The Jordan–Wigner solution of the XY model in a field on an open chain of three sites

Each site has a spin ½ with Pauli matrices X, Y, Z, and a string is a product of these. Enclose the lowest eigenvalue E₀ of
  (a) H = −X₁X₂ − X₂X₃ + Y₁Y₂ − 2Y₂Y₃ − Z₁ − Z₂ − Z₃
  (b) H = −X₁X₂ − X₂X₃ − Y₁Y₂ − Y₂Y₃ − Z₁ − 2Z₂ − Z₃
  (c) H = −X₁X₂ − X₂X₃ − Y₁Y₂ − Y₂Y₃ − 3Z₁ − 3Z₂ − 3Z₃
  (d) H = −X₁X₂ − X₂X₃ + Y₁Y₂ + Y₂Y₃ − 3Z₁ − Z₂ − 3Z₃

Bounds, including intermediate ones, are rounded outwards (lower ones down, upper ones up). Percentages come from the rounded numbers as printed.

(a) Let aⱼ = Z₁⋯Zⱼ₋₁Xⱼ and bⱼ = Z₁⋯Zⱼ₋₁Yⱼ, which all anticommute and square to 1. Then X₁X₂ = ia₂b₁, X₂X₃ = ia₃b₂, Y₁Y₂ = ia₁b₂, Y₂Y₃ = ia₂b₃, Z₁ = −ia₁b₁, Z₂ = −ia₂b₂, Z₃ = −ia₃b₃. So H = Σ Mⱼₖ iaⱼbₖ. Rotating the a's and the b's separately makes M diagonal, so the levels are Σ ±ε over its singular values ε.

Here M = [[1, 1, 0], [−1, 1, −2], [0, −1, 1]] and MMᵀ = [[2, 0, −1], [0, 6, −3], [−1, −3, 2]], with characteristic polynomial x³ − 10x² + 18x = x(x² − 10x + 18). Its roots x = ε² give
  ε² = 0, so ε = 0
  ε² = 5 − √7, so 1.534 < ε < 1.535
  ε² = 5 + √7, so 2.765 < ε < 2.766
The lowest level is at least −1.535 − 2.766 = −4.301 and at most −4.299.

So −4.301 ≤ E₀ ≤ −4.299, and a zero mode makes it degenerate. The term-by-term bound, −8, is 86% deeper than this lower bound.

(b) Here M = [[1, −1, 0], [−1, 2, −1], [0, −1, 1]] and MMᵀ = [[2, −3, 1], [−3, 6, −3], [1, −3, 2]], with characteristic polynomial x³ − 10x² + 9x = x(x − 9)(x − 1). Its roots x = ε² give
  ε² = 9, so ε = 3
  ε² = 1, so ε = 1
  ε² = 0, so ε = 0
The lowest level is −1 − 3 = −4.

So E₀ = −4, and a zero mode makes it degenerate. The term-by-term bound, −8, is 100% too low.

(c) Here M = [[3, −1, 0], [−1, 3, −1], [0, −1, 3]] and MMᵀ = [[10, −6, 1], [−6, 11, −6], [1, −6, 10]], with characteristic polynomial x³ − 31x² + 247x − 441 = (x − 9)(x² − 22x + 49). Its roots x = ε² give
  ε² = 9, so ε = 3
  ε² = 11 − 6√2, so 1.585 < ε < 1.586
  ε² = 11 + 6√2, so 4.414 < ε < 4.415
The lowest level is at least −1.586 − 3 − 4.415 = −9.001 and at most −8.999.

So −9.001 ≤ E₀ ≤ −8.999, and the gap 2ε to the next level is at least 3.17. The term-by-term bound, −13, is 44% deeper than this lower bound.

(d) Here M = [[3, 1, 0], [−1, 1, 1], [0, −1, 3]] and MMᵀ = [[10, −2, −1], [−2, 3, 2], [−1, 2, 10]], with characteristic polynomial x³ − 23x² + 151x − 225 = (x − 9)(x² − 14x + 25). Its roots x = ε² give
  ε² = 9, so ε = 3
  ε² = 7 − 2√6, so 1.449 < ε < 1.45
  ε² = 7 + 2√6, so 3.449 < ε < 3.45
The lowest level is at least −1.45 − 3 − 3.45 = −7.9 and at most −7.898.

So −7.900 ≤ E₀ ≤ −7.898, and the gap 2ε to the next level is at least 2.898. The term-by-term bound, −11, is 39% deeper than this lower bound.